The critical coupling of a well with an algebraic tail in two dimensions

(a) A particle in two dimensions has H = p² − λv, with ħ = 1, v = y²(1 + y) and y = 1/(1 + r²). Enclose the coupling λ₁ above which it has a negative level with angular momentum ℓ = 1.
(b) As in (a), with ℓ = 2.
(c) As in (a), with ℓ = 3.

Bounds are rounded outwards (lower ones down, upper ones up). Gaps and percentages come from the rounded numbers as printed.

(a) Writing ψ = re^(iθ)f(r) makes f a radial function in 4 dimensions, with ∇²f = f″ + 3f′/r and weight r³. Below, f, g, h and both sides of the rule for −∇² carry an unwritten factor y, which gives the zero-energy decay. Let G invert f ↦ −∇²f; here −∇² takes yⁿ to (4n + 4)[(n + 2)yⁿ⁺² − nyⁿ⁺¹]. Then 1/λ₁ is the top eigenvalue of the positive Birman–Schwinger operator K = Gv. The trace of K is ∫rv dr/2 = 3/8, so λ₁ ≥ 8/3 > 2.6666.

For f > 0 and g = Kf, −∇²g = vf, so Barta's inequality and the Rayleigh quotient of g give inf f/g ≤ λ₁ ≤ ∫vfg/∫vg². Integrals use ∫yⁿ⁺¹/∫yⁿ = n/(n + 2) with that factor squared and the weight, in units of ∫y².

With f = 1, vf = y² + y³ and g = (1/24)h, where h = 4 + y.
  (4 + y)(f/g − 24/5) = 24/5 − 24y/5 = (24/5)(1 − y) ≥ 0
  ∫vfh = 4 + 5/2 + 3/10 = 34/5
  ∫vh² = 16 + 12 + 27/10 + 1/5 = 309/10
So λ₁ ≥ 24/5 = 4.8 and λ₁ ≤ 24·(34/5)/(309/10) = 544/103 < 5.2816.

With f = 4 + y, vf = 4y² + 5y³ + y⁴ and g = (1/48)h, where h = 35 + 11y + y².
  (35 + 11y + y²)(f/g − 240/47) = 624/47 − 384y/47 − 240y²/47 = (1 − y)(624/47 + 240y/47) ≥ 0
  ∫vfh = 140 + 219/2 + 141/5 + 16/5 + 1/7 = 19673/70
  ∫vh² = 1225 + 1995/2 + 2883/10 + 213/5 + 23/7 + 3/28 = 357951/140
So λ₁ ≥ 240/47 > 5.1063 and λ₁ ≤ 48·(19673/70)/(357951/140) < 5.2762.

So 5.1063 ≤ λ₁ ≤ 5.2762, a gap of 3.2% of λ₁ itself. Numerically (uncertified) λ₁ ≈ 5.27552. On the same scale the lower bounds 2.6666, 4.8000 and 5.1063 miss it by 49%, 9.0% and 3.2%, and the upper bounds 5.2816 and 5.2762 by 0.12% and 0.013%.

(b) Writing ψ = r²e^(2iθ)f(r) makes f a radial function in 6 dimensions, with ∇²f = f″ + 5f′/r and weight r⁵. Below, f, g, h and both sides of the rule for −∇² carry an unwritten factor y², which gives the zero-energy decay. Let G invert f ↦ −∇²f; here −∇² takes yⁿ to (4n + 8)[(n + 3)yⁿ⁺² − nyⁿ⁺¹]. The trace of K is ∫rv dr/4 = 3/16, so λ₁ ≥ 16/3 > 5.333.

Integrals use ∫yⁿ⁺¹/∫yⁿ = (n + 1)/(n + 4) with that factor squared and the weight, in units of ∫y².

With f = 1, vf = y² + y³ and g = (1/96)h, where h = 5 + 2y.
  (5 + 2y)(f/g − 96/7) = 192/7 − 192y/7 = (192/7)(1 − y) ≥ 0
  ∫vfh = 5 + 7/2 + 4/7 = 127/14
  ∫vh² = 25 + 45/2 + 48/7 + 5/7 = 771/14
So λ₁ ≥ 96/7 > 13.714 and λ₁ ≤ 96·(127/14)/(771/14) = 4064/257 < 15.814.

With f = 5 + 2y, vf = 5y² + 7y³ + 2y⁴ and g = (1/480)h, where h = 139 + 78y + 12y².
  (139 + 78y + 12y²)(f/g − 44/3) = 1084/3 − 184y − 176y² = (1 − y)(360 + 176y) + 4/3 ≥ 0
  ∫vfh = 695 + 1363/2 + 1768/7 + 300/7 + 20/7 = 23447/14
  ∫vh² = 19321 + 41005/2 + 62208/7 + 14115/7 + 240 + 12 = 713703/14
So λ₁ ≥ 44/3 > 14.666 and λ₁ ≤ 480·(23447/14)/(713703/14) < 15.770.

So 14.666 ≤ λ₁ ≤ 15.770, a gap of 7.0% of λ₁ itself. Numerically (uncertified) λ₁ ≈ 15.7553. On the same scale the lower bounds 5.333, 13.714 and 14.666 miss it by 66%, 13% and 6.9%, and the upper bounds 15.814 and 15.770 by 0.37% and 0.093%.

(c) Writing ψ = r³e^(3iθ)f(r) makes f a radial function in 8 dimensions, with ∇²f = f″ + 7f′/r and weight r⁷. Below, f, g, h and both sides of the rule for −∇² carry an unwritten factor y³, which gives the zero-energy decay. Let G invert f ↦ −∇²f; here −∇² takes yⁿ to (4n + 12)[(n + 4)yⁿ⁺² − nyⁿ⁺¹]. The trace of K is ∫rv dr/6 = 1/8, so λ₁ ≥ 8.

Integrals use ∫yⁿ⁺¹/∫yⁿ = (n + 2)/(n + 6) with that factor squared and the weight, in units of ∫y².

With f = 1, vf = y² + y³ and g = (1/80)h, where h = 2 + y.
  (2 + y)(f/g − 80/3) = 80/3 − 80y/3 = (80/3)(1 − y) ≥ 0
  ∫vfh = 2 + 3/2 + 5/18 = 34/9
  ∫vh² = 4 + 4 + 25/18 + 1/6 = 86/9
So λ₁ ≥ 80/3 > 26.666 and λ₁ ≤ 80·(34/9)/(86/9) = 1360/43 < 31.628.

With f = 2 + y, vf = 2y² + 3y³ + y⁴ and g = (1/360)h, where h = 20 + 15y + 3y².
  (20 + 15y + 3y²)(f/g − 142/5) = 152 − 66y − 426y²/5 = (1 − y)(756/5 + 426y/5) + 4/5 ≥ 0
  ∫vfh = 40 + 45 + 355/18 + 4 + 7/22 = 10795/99
  ∫vh² = 400 + 500 + 525/2 + 145/2 + 21/2 + 7/11 = 27415/22
So λ₁ ≥ 142/5 = 28.4 and λ₁ ≤ 360·(10795/99)/(27415/22) = 172720/5483 < 31.502.

With f = 20 + 15y + 3y², vf = 20y² + 35y³ + 18y⁴ + 3y⁵ and g = (1/56)h, where h = 33 + 29y + 9y² + y³.
  (3 + y)(11 + 6y + y²)(f/g − 266/9) = 434/3 − 154y/9 − 98y² − 266y³/9 = (1 − y)(434/3 + 1148y/9 + 266y²/9) ≥ 0
  ∫vfh = 660 + 1735/2 + 8945/18 + 478/3 + 994/33 + 35/11 + 21/143 = 2853572/1287
  ∫vh² = 1089 + 3003/2 + 16745/18 + 2023/6 + 5089/66 + 1099/99 + 133/143 + 5/143 = 1693313/429
So λ₁ ≥ 266/9 > 29.555 and λ₁ ≤ 56·(2853572/1287)/(1693313/429) < 31.458.

So 29.555 ≤ λ₁ ≤ 31.458, a gap of 6.1% of λ₁ itself. Numerically (uncertified) λ₁ ≈ 31.4335. On the same scale the lower bounds 8.000, 26.666, 28.400 and 29.555 miss it by 75%, 15%, 9.7% and 6.0%, and the upper bounds 31.628, 31.502 and 31.458 by 0.62%, 0.22% and 0.078%.